Sturmian bounds for He₂H₆⁹⁺ as an uneven chain

Nuclei 1–8, of charges 2, 1, 1, 1, 1, 1, 1, 2, are fixed on the z axis at 0, 0.8, 2, 2.8, 3.6, 4.4, 5.6 and 6.4. An electron in ℝ³, at distances r₁, …, r₈ from them, has H = −½Δ − 2/r₁ − 1/r₂ − … − 1/r₇ − 2/r₈ in atomic units. We enclose its ground energy E.

Bounds are rounded outwards (lower ones down, upper ones up), and the ratios Mv/v up for E's lower bound and down for its upper one. Gaps and percentages of −E come from the printed bounds.

The point group D∞h makes the sites within {1,8}, {2,7}, {3,6} and {4,5} equivalent. The table gives the distances Rᵢⱼ, the potential of the other charges Zⱼ, and ⟨H⟩ (rounded up) in each nucleus's own 1s orbital. Distances, overlaps and matrices are shown rounded, but used unrounded.
site | to 1 | to 2 | to 3 | to 4 | to 5 | to 6 | to 7 | to 8 | Σ Zⱼ/Rᵢⱼ | 1s energy
1 | 0 | 0.8 | 2 | 2.8 | 3.6 | 4.4 | 5.6 | 6.4 | 3.10 | −4.96
2 | 0.8 | 0 | 1.2 | 2 | 2.8 | 3.6 | 4.8 | 5.6 | 5.03 | −4.42
3 | 2 | 1.2 | 0 | 0.8 | 1.6 | 2.4 | 3.6 | 4.4 | 4.86 | −4.60
4 | 2.8 | 2 | 0.8 | 0 | 0.8 | 1.6 | 2.8 | 3.6 | 5.25 | −4.73
Site 1 gives E ≤ −4.96, and merging all 10 units of charge gives E ≥ −50.

In the inner product of −½Δ + k²/2, k/rᵢ = Σₙ Pᵢₙ/n, where Pᵢₙ projects on the n² Sturmians of shell n about site i (hydrogen orbitals, all with exponent k). So H ≥ −k²/2 exactly when K = Σ ZᵢPᵢₙ/n is at most k (Birman–Schwinger). Past shell N, replacing 1/n by 1/(N+1) raises K and gives a lower bound on E, while replacing it by 0 gives an upper bound. As Σₙ Pᵢₙ = 1, either leaves a finite matrix.

For N = 1, K ≤ 5 + ½Σ ZᵢPᵢ₁, and that sum's nonzero eigenvalues are those of Mᵢⱼ = S(Rᵢⱼ)Zⱼ, with the overlap S(R) = (1+kR)e^(−kR). For a positive v, the top one lies between the least and greatest (Mv)ᵢ/vᵢ (Collatz–Wielandt). At k = 6.1, S(0.8) = 0.045, S(1.2) = 0.0055, S(1.6) = 0.00062 and the rest are under 0.0005. Here are M, with its columns summed over equivalent sites, and a v:
M | 1,8 | 2,7 | 3,6 | 4,5 | v | Mv/v
1 | 2.000 | 0.045 | <0.001 | <0.001 | 1 | 2.045
2 | 0.089 | 1.000 | 0.006 | <0.001 | 1 | 1.095
3 | <0.001 | 0.006 | 1.000 | 0.045 | 1 | 1.051
4 | <0.001 | <0.001 | 0.045 | 1.045 | 1 | 1.091
So K ≤ 5 + 2.045/2 ≤ 6.1, and E ≥ −18.605.
For the upper bound, K ≥ Σ ZᵢPᵢ₁. At k = 2.3, S(0.8) = 0.451, S(1.2) = 0.238, S(1.6) = 0.118, S(2) = 0.056, S(2.4) = 0.026, S(2.8) = 0.012, S(3.6) = 0.0024 and the rest are under 0.0005. Here are M, with its columns summed over equivalent sites, and a v:
M | 1,8 | 2,7 | 3,6 | 4,5 | v | Mv/v
1 | 2.000 | 0.451 | 0.057 | 0.014 | 4 | 2.356
2 | 0.902 | 1.000 | 0.240 | 0.068 | 3 | 2.305
3 | 0.113 | 0.240 | 1.026 | 0.569 | 1 | 2.770
4 | 0.028 | 0.068 | 0.569 | 1.451 | 1 | 2.338
So K reaches 2.305 ≥ 2.3, and E ≤ −2.645.

More shells, with k tuned, give these bounds in interval arithmetic. Only functions invariant under D∞h are needed, as the ground state is positive.
N | functions | tail 10/(N+1) | lower | upper | gap/(−E) | time
1 | 4 | 5 | −18.1 | −2.7 | 280% | 50 ms
2 | 12 | 10/3 | −11.1 | −3.3 | 142% | 40 ms
3 | 24 | 5/2 | −8.50 | −3.87 | 84% | 40 ms
4 | 40 | 2 | −7.24 | −4.24 | 55% | 40 ms
6 | 84 | 10/7 | −6.13 | −4.92 | 22% | 60 ms
8 | 144 | 10/9 | −5.72 | −5.30 | 7.6% | 70 ms
12 | 312 | 10/13 | −5.534 | −5.453 | 1.5% | 0.2 s
16 | 544 | 10/17 | −5.512 | −5.481 | 0.56% | 0.6 s
20 | 840 | 10/21 | −5.506 | −5.491 | 0.27% | 1.5 s
From N = 12 to 20 the gap falls like N^−3.3. The upper bound passes site 1's −4.96 by N = 8. An uncertified Ritz calculation in 398 Gaussians gives −5.500.

A cut only misprices the weight beyond it. Here, uncertified, are the N = 20 trial state's weights ⟨Pᵢₙ⟩ in percent, the Gaussians' ⟨1/rᵢ⟩ = −∂E/∂Zᵢ, and the same derivative of the N = 2 lower bound.
site | n=1 | 2 | 3 | 4 | 5 | 6 | 7 | 8 | n>8 | ⟨1/rᵢ⟩ | at N=2
1 | 6.3 | 4.5 | 4.7 | 6.5 | 10.9 | 15.0 | 14.4 | 11.0 | 26.7 | 0.488 | 3.00
2 | 7.8 | 7.9 | 11.0 | 13.6 | 16.8 | 12.5 | 9.9 | 5.5 | 15.0 | 0.587 | 1.64
3 | 15.7 | 20.2 | 21.9 | 14.4 | 10.7 | 4.0 | 4.2 | 2.0 | 6.9 | 0.829 | 1.51
4 | 29.3 | 25.7 | 17.2 | 7.3 | 6.9 | 3.7 | 4.1 | 1.2 | 4.6 | 1.06 | 1.51
So ⟨−½Δ⟩ ≈ −5.500 + 4×0.488 + 2×0.587 + 2×0.829 + 2×1.06 ≈ 1.4. Cutting only some sites from 20 shells to 2 drops the lower bound from −5.506 to −7.283 for {1,8} (32% of −E), −6.285 for {4,5} (14%), −6.182 for {3,6} (12%) and −6.081 for {2,7} (10%).

Multiplying every length by t, at N = 20, with the nuclear repulsion U ≥ 21.34/t:
t | E | gap/(−E) | E + U at least
0.25 | [−14.8029, −14.7999] | 0.020% | 70.5
0.5 | [−9.1814, −9.1767] | 0.051% | 33.4
0.75 | [−6.8217, −6.8142] | 0.11% | 21.6
1 | [−5.506, −5.491] | 0.27% | 15.8
1.25 | [−4.704, −4.649] | 1.2% | 12.3
1.5 | [−4.24, −4.10] | 3.4% | 9.98
2 | [−3.71, −3.45] | 7.5% | 6.96
E rises with t (Lieb–Simon), so each row's lower bound holds out to the next, starting from −50 at t = 0. That keeps E + U above He⁺'s −2 for all t ≤ 2.